Bounds on the spin states of a linear bridge between formally t₂g² and t₂g³ ions

The cluster has eight orbitals and nine electrons, with model parameters in eV:
- ion A: orbitals xz, yz and xy at ε = −0.2, with yz raised by 0.3; U = 5, J = 0.8
- ligand L: orbitals x and y at ε = −6; U = 3, J = 0.6
- ion B: orbitals xz, yz and xy at ε = −5.8, with yz raised by 0.3; U = 5, J = 0.8
Each atom has Σ εᵢnᵢ + U Σ nᵢ↑nᵢ↓, plus Kanamori's (U − 5J/2)nᵢnⱼ − 2J Sᵢ·Sⱼ + J(c†ᵢ↑c†ᵢ↓cⱼ↓cⱼ↑ + h.c.) for each pair of its orbitals. The hopping −t Σσ (c†ᵢσ cⱼσ + h.c.) has t = 0.4 for A(xz)–L(x), A(yz)–L(y), B(xz)–L(x) and B(yz)–L(y).

E(S) is this finite model's lowest energy with total spin S, measured from −19.1 eV, the rounded minimum without hopping. Which spin is lowest, and how much of the Hilbert space does a proof need?

Bounds are rounded outwards (lower ones down, upper ones up, after a tiny safety margin that can shift even round values). Unless stated otherwise, differences and percentages come from the printed numbers, and those marked ≤ are rounded up.

Write n(s) for an atom with n electrons and spin s. The atomic multiplets used below are
- A: 1(1/2) at −0.2; 2(1) at 2.2; 2(0) at 3.8; 3(3/2) at 7.5; 3(1/2) at 9.846, 9.9 and 11.554; 4(1) at 19.1
- L: 2(1) at −10.8; 2(0) at −9.6; 3(1/2) at −12; 4(0) at −12
- B: 2(1) at −9; 3(3/2) at −9.3; 3(1/2) at −6.9; 4(1) at −3.3 and −3

Sort the states of spin S into classes by the multiplet on each atom. If a state's parts have lengths xₖ, then ⟨H⟩ ≥ Σ fₖxₖ² − 2Σ τₖₗxₖxₗ, where fₖ is class k's atomic energy and τₖₗ, for l < k, is the norm of the hopping between two classes. So this comparison matrix's lowest eigenvalue bounds E(S) from below. H also conserves the parity of the electron count in each of {A(xz), L(x), B(xz)}, {A(yz), L(y), B(yz)}, A(xy) and B(xy), so each parity sector can have its own matrix, and E(S) is at least the least of their bounds. Numerically a lowest state lies in (even, odd, odd, odd) for S = 1/2, 3/2 and 5/2. There the matrix has 170 classes for S = 1/2, 132 classes for S = 3/2 and 41 classes for S = 5/2, of which the table lists the main ones.

class | A L B | f | τ to earlier rows, S = 1/2 | τ to earlier rows, S = 3/2 | τ to earlier rows, S = 5/2 | x² at the bound, S = 1/2 | true weight
1 | 2(1) 4(0) 3(3/2) | 0 | – | – | – | 0.979 | 0.980
2 | 2(0) 4(0) 3(3/2) | 1.6 | no such state | – | no such state | – | –
3 | 2(1) 4(0) 3(1/2) | 2.4 | – | – | no such state | 0.0005 | <10⁻⁵
4 | 1(1/2) 4(0) 4(1) | 3.6 | – | – | no such state | 0.00009 | 0.00007
5 | 3(3/2) 3(1/2) 3(3/2) | 5.3 | 0.462 to 1 | 0.462 to 1 | 0.462 to 1 | 0.007 | 0.007
6 | 3(3/2) 4(0) 2(1) | 5.6 | 0.462 to 5 | 0.462 to 5 | 0.462 to 5 | 0.00005 | <10⁻⁵
7 | 2(1) 3(1/2) 4(1) | 6 | 0.400 to 1, 0.400 to 3, 0.490 to 4 | 0.400 to 1, 0.400 to 3, 0.490 to 4 | 0.400 to 1 | 0.005 | 0.004
8 | 2(1) 3(1/2) 4(1) | 6.3 | 0.400 to 1, 0.400 to 3 | 0.400 to 1, 0.400 to 3 | 0.400 to 1 | 0.004 | 0.004
9 | 3(1/2) 3(1/2) 3(3/2) | 7.646 | 0.329 to 1 | 0.329 to 1, 0.329 to 2 | 0.329 to 1 | 0.002 | 0.002
10 | 3(1/2) 3(1/2) 3(3/2) | 7.7 | 0.327 to 1 | 0.327 to 1, 0.566 to 2 | 0.327 to 1 | 0.002 | 0.002
11 | 3(1/2) 3(1/2) 3(3/2) | 9.354 | 0.228 to 1 | 0.228 to 1, 0.228 to 2 | 0.228 to 1 | 0.0006 | 0.0006
12 | 3(3/2) 2(1) 4(1) | 12.5 | 0.400 to 5, 0.462 to 7 | 0.400 to 5, 0.462 to 7 | 0.400 to 5, 0.365 to 7 | 0.00003 | 0.00003
13 | 3(3/2) 2(0) 4(1) | 13.7 | 0.327 to 5, 0.283 to 7 | 0.327 to 5, 0.283 to 7 | 0.327 to 5, 0.283 to 7 | 0.00001 | <10⁻⁵
14 | 4(1) 2(1) 3(3/2) | 18.1 | 0.400 to 5, 0.329 to 9, 0.327 to 10, 0.228 to 11 | 0.400 to 5, 0.403 to 9, 0.400 to 10, 0.279 to 11 | 0.400 to 5, 0.329 to 9, 0.327 to 10, 0.228 to 11 | 0.00001 | <10⁻⁵
the rest | … | … | … | … | … | 0.0001 | 0.00007

With their entries unrounded, the whole matrices' lowest eigenvalues are at least −0.12758, −0.12905 and −0.12545. Next, keep all states below a cut in f. Alone they give an upper bound. Keeping their coupling to the rest, whose own block is replaced by floors from its comparison matrix, gives a lower bound. For S = 1/2 the cuts keep 3, 18, 96, 352 and 740 of 2352 states. The last row is a verified diagonalization, and the others took 70 s in all.

method | E(1/2) | E(3/2) | E(5/2)
classes by charge alone | ≥ −0.20541 | ≥ −0.20541 | ≥ −0.14436
classes by multiplet | ≥ −0.14922 | ≥ −0.15410 | ≥ −0.14386
classes by multiplet and parity | ≥ −0.12758 | ≥ −0.12905 | ≥ −0.12545
cut at 1 eV | [−0.128, 0.001] | [−0.130, 0.001] | [−0.126, 0.001]
cut at 3 eV | [−0.128, 0.001] | [−0.129, 0.001] | [−0.126, 0.001]
cut at 6 eV | [−0.12738, −0.03996] | [−0.12885, −0.04002] | [−0.12522, −0.04010]
cut at 10 eV | [−0.12537, −0.12376] | [−0.12584, −0.12368] | [−0.12482, −0.12354]
cut at 16 eV | [−0.12513, −0.12417] | [−0.12502, −0.12420] | [−0.12482, −0.12425]
all states | [−0.125126, −0.125125] | [−0.125008, −0.125007] | [−0.124810, −0.124809]

For S = 1/2 the multiplet bound in the sector shown misses the last row's upper end by 0.002455 eV, or 2.0% of |E(1/2)|, which measures the gain from hopping. Making the true state's couplings between classes all negative accounts for 6% of the unrounded slack; that part is interference around loops of classes. The ground state is a doublet, as the same diagonalization puts the spins not shown at or above 5.265 eV, and the quartet is 0.117 to 0.119 meV higher. Given its upper bound, the rows down to the cut at 16 eV already exclude the other spins shown. Comparing the bounds by multiplet and parity with each other would wrongly favour S = 3/2. Successive intervals from S = 1/2 are in the ratio 1 : 1.68, where a Heisenberg coupling gives 1 : 5/3 and pure double exchange gives equal ones.

With every hopping scaled, the bound by multiplet and parity and a numerical eigenvector give these brackets.

factor | E(1/2) | E(3/2) | E(5/2) | width/|E(1/2)|
0.25 | [−0.00788, −0.00786] | [−0.00788, −0.00786] | [−0.00787, −0.00786] | ≤0.26%
0.5 | [−0.03157, −0.03141] | [−0.03166, −0.03140] | [−0.03144, −0.03139] | 0.51%
1.5 | [−0.293, −0.279] | [−0.300, −0.279] | [−0.2812, −0.2780] | 5.0%
2 | [−0.535, −0.492] | [−0.558, −0.490] | [−0.4976, −0.4877] | 8.7%